A sum of squares for two coupled anharmonic coordinates

(a) A particle in two dimensions has H = −∇² + V with V = y⁴/4 + x²/2 − xy/4 (ħ²/2m = 1). E₀ is its lowest energy. Enclose E₀ between a sum of squares and a Gaussian.
(b) As in (a), with V = y⁴/4 + 2x² − xy/4.
(c) As in (a), with V = y⁴/4 + 9x² − xy/4.

Bounds are rounded outwards (lower ones down, upper ones up). Gaps and percentages come from the rounded numbers as printed.

(a) For any real vector field W, H = ΣAᵢ†Aᵢ + U with Aᵢ = ∂ᵢ + Wᵢ and U = V + div W − |W|². So E₀ ≥ min U.

W = (3x/5, 3y/5) has div W = 6/5 and |W|² = 9x²/25 + 9y²/25, so
  U = y⁴/4 + 7x²/50 − xy/4 − 9y²/25 + 6/5
    = (1/4)(y² − 24/25)² + (7/50)(x − 25y/28)² + 47y²/5600 + 606/625
and E₀ ≥ 606/625 > 0.969.

W = (7x/10 − y/10, 11y/20 − x/10) has div W = 5/4 and |W|² = x²/2 − xy/4 + 5y²/16, so
  U = y⁴/4 − 5y²/16 + 5/4
    = (1/4)(y² − 5/8)² + 295/256
and E₀ ≥ 295/256 > 1.152.

Upper bound. Let ψ² be Gaussian with covariance C = [[α, κ], [κ, β]] and mean 0, so that its kinetic energy is tr C⁻¹/4. Here ⟨V⟩ = 3β²/4 + α/2 − κ/4. With α = 3/4, β = 1/2 and κ = 0, E₀ ≤ (1/3 + 1/2) + (3/16 + 3/8) = 67/48 < 1.396.

So 1.152 ≤ E₀ ≤ 1.396, a gap of 18% of the zero-point energy (1.37). Numerically (uncertified) E₀ ≈ 1.3669. On the same scale the lower bounds 0.969 and 1.152 miss it by 29% and 16%, and the upper by 2.1%.

(b) W = (3x/4, 3y/4) has div W = 3/2 and |W|² = 9x²/16 + 9y²/16, so
  U = y⁴/4 + 23x²/16 − xy/4 − 9y²/16 + 3/2
    = (1/4)(y² − 23/20)² + (23/16)(x − 2y/23)² + 3y²/1840 + 1871/1600
and E₀ ≥ 1871/1600 > 1.169.

W = (4x/3, 2y/3) has div W = 2 and |W|² = 16x²/9 + 4y²/9, so
  U = y⁴/4 + 2x²/9 − xy/4 − 4y²/9 + 2
    = (1/4)(y² − 19/18)² + (2/9)(x − 9y/16)² + 5y²/384 + 2231/1296
and E₀ ≥ 2231/1296 > 1.721.

Upper bound. Here ⟨V⟩ = 3β²/4 + 2α − κ/4. With α = 2/5, β = 3/5 and κ = 0, E₀ ≤ (5/8 + 5/12) + (27/100 + 4/5) = 1267/600 < 2.112.

So 1.721 ≤ E₀ ≤ 2.112, a gap of 19% of the zero-point energy (2.08). Numerically (uncertified) E₀ ≈ 2.0794. On the same scale the lower bounds 1.169 and 1.721 miss it by 44% and 17%, and the upper by 1.6%.

(c) W = (x, y) has div W = 2 and |W|² = x² + y², so
  U = y⁴/4 + 8x² − xy/4 − y² + 2
    = (1/4)(y² − 11/5)² + 8(x − y/64)² + 251y²/2560 + 79/100
and E₀ ≥ 79/100 = 0.79.

W = (35x/12, 2y/3) has div W = 43/12 and |W|² = 1225x²/144 + 4y²/9, so
  U = y⁴/4 + 71x²/144 − xy/4 − 4y²/9 + 43/12
    = (1/4)(y² − 43/45)² + (71/144)(x − 18y/71)² + 7y²/4260 + 6794/2025
and E₀ ≥ 6794/2025 > 3.355.

Upper bound. Here ⟨V⟩ = 3β²/4 + 9α − κ/4. With α = 1/6, β = 1/2 and κ = 0, E₀ ≤ (3/2 + 1/2) + (3/16 + 3/2) = 59/16 < 3.688.

So 3.355 ≤ E₀ ≤ 3.688, a gap of 9.1% of the zero-point energy. Numerically (uncertified) E₀ ≈ 3.6672. On the same scale the lower bounds 0.790 and 3.355 miss it by 78% and 8.5%, and the upper by 0.57%.